Frustrating spins 5/2 and 7/2 on an edge-capped tetrahedron

Sites 1, 2, 4, 5 have spin s = 7/2; site 3 has spin s = 5/2. H = Σ J Sᵢ·Sⱼ over 8 bonds:
J = 2 on 1–4, 2–4
J = 1 on 1–3, 1–5, 2–3, 2–5
J = x on 1–2, 3–4
As x rises from 0, bound the first point x* at which the ground state's total spin changes.

Bounds are rounded outwards (lower ones down, upper ones up), and the intercepts and slopes of the states' lines are rounded up. Percentages come from the printed bounds.

Write H = A + xB. For x ≤ 0, Lieb–Mattis applies to the sublattices {1,2} and {3,4,5}, of spins 2×7/2 = 7 and 5/2 + 2×7/2 = 19/2, so S = 5/2. Let E be the lowest energy with S = 5/2, and F that of the other 16 sectors. Certified diagonalization (<0.1 s) gives, at x = 0:
S | multiplets | energy ≥ | slope ⟨B⟩ ≤
1/2 | 69 | −87.353 | 16.783
3/2 | 132 | −94.099 | 18.905
5/2 | 183 | −100.886 | 20.917
7/2 | 216 | −96.514 | 20.802
9/2 | 231 | −90.871 | 20.656
11/2 | 228 | −83.939 | 20.482
The 11 sectors left out have energy ≥ −75.696.

Split B into solvable pieces:
  S₁·S₂ ≥ −(7/2)×(7/2 + 1) = −15.75
  S₃·S₄ ≥ −(5/2)×(7/2 + 1) = −11.25
So B ≥ −15.75 − 11.25 = −27. By Weyl, F ≥ −96.514 − 27x while E's state at x = 0 gives E ≤ −100.885 + 20.917x, so x* ≥ 4.371/47.917 ≥ 0.0912.

E and F are concave, so they lie above their chords and below their states' lines ⟨A⟩ + x⟨B⟩. The spin holds while one of E's lines is under F's chords, and has changed once one of F's lines is under E's chords. A coarse scan first finds the spin changed at x = 2, so start there.
x = 2: E ≥ −68.205 with line −40.677 − 13.763x, and F ≥ −70.038 (S = 1/2) with line −37.294 − 16.371x.
  −100.885 + 20.917x minus F's chord is −4.371 at 0 and 10.987 at 2, so x* ≥ 2×4.371/15.358 ≥ 0.56.
  −37.294 − 16.371x minus E's chord is 63.592 at 0 and −1.831 at 2, so x* ≤ 2×63.592/65.423 ≤ 1.95.
x = 1: E ≥ −80.047 with line −100.734 + 20.689x, and F ≥ −77.067 (S = 3/2) with line −92.602 + 15.536x.
  [0, 1] is safe: at worst, at 1, −80.045 < −77.067.
  −100.734 + 20.689x minus F's chord is −2.978 at 1 and 10.682 at 2, so x* ≥ 1 + 1×2.978/13.66 ≥ 1.21.
  −37.294 − 16.371x minus E's chord is 26.382 at 1 and −1.831 at 2, so x* ≤ 1 + 1×26.382/28.213 ≤ 1.94.
x = 1.5: E ≥ −69.845 with line −99.614 + 19.847x, and F ≥ −69.553 (S = 3/2) with line −91.196 + 14.43x.
  [1, 1.5] is safe: at worst, at 1.5, −69.843 < −69.553.
  −99.614 + 19.847x minus F's chord is −0.2905 at 1.5 and 10.118 at 2, so x* ≥ 1.5 + 0.5×0.2905/10.4085 ≥ 1.51.
  −37.294 − 16.371x minus E's chord is 7.9945 at 1.5 and −1.831 at 2, so x* ≤ 1.5 + 0.5×7.9945/9.8255 ≤ 1.91.
x = 1.7: E ≥ −66.12 with line −75.135 + 5.304x, and F ≥ −66.748 (S = 3/2) with line −89.721 + 13.515x.
  −99.614 + 19.847x minus F's chord is −0.2905 at 1.5 and 0.8739 at 1.7, so x* ≥ 1.5 + 0.2×0.2905/1.1644 ≥ 1.549.
  −91.196 + 14.43x minus E's chord is 0.294 at 1.5 and −0.545 at 1.7, so x* ≤ 1.5 + 0.2×0.294/0.839 ≤ 1.571.
x = 1.56: E ≥ −68.6628 with line −99.14 + 19.5368x, and F ≥ −68.693 (S = 3/2) with line −90.8709 + 14.2167x.
  −99.14 + 19.5368x minus F's chord is −0.2818 at 1.5 and 0.030408 at 1.56, so x* ≥ 1.5 + 0.06×0.2818/0.312208 ≥ 1.5541.
  −90.8709 + 14.2167x minus E's chord is 0.29915 at 1.5 and −0.030048 at 1.56, so x* ≤ 1.5 + 0.06×0.29915/0.329198 ≤ 1.5546.

So 1.5541 ≤ x* ≤ 1.5546. The width is 0.032% of the lower end, and Weyl's bound reached 5.9% of that end. To first order in x, S = 1/2 would cross at (−87.353 + 100.886)/(20.917 − 16.783) ≈ 3.27. Classical spins start to cant near 1.47. Further diagonalization finds a ground state with S = 3/2 at x = 1.56; S = 1/2 at x = 2; S = 5/2 at x = 3; S = 7/2 at x = 5; S = 5/2, 7/2 or 9/2 (tied to rounding) at x = 10.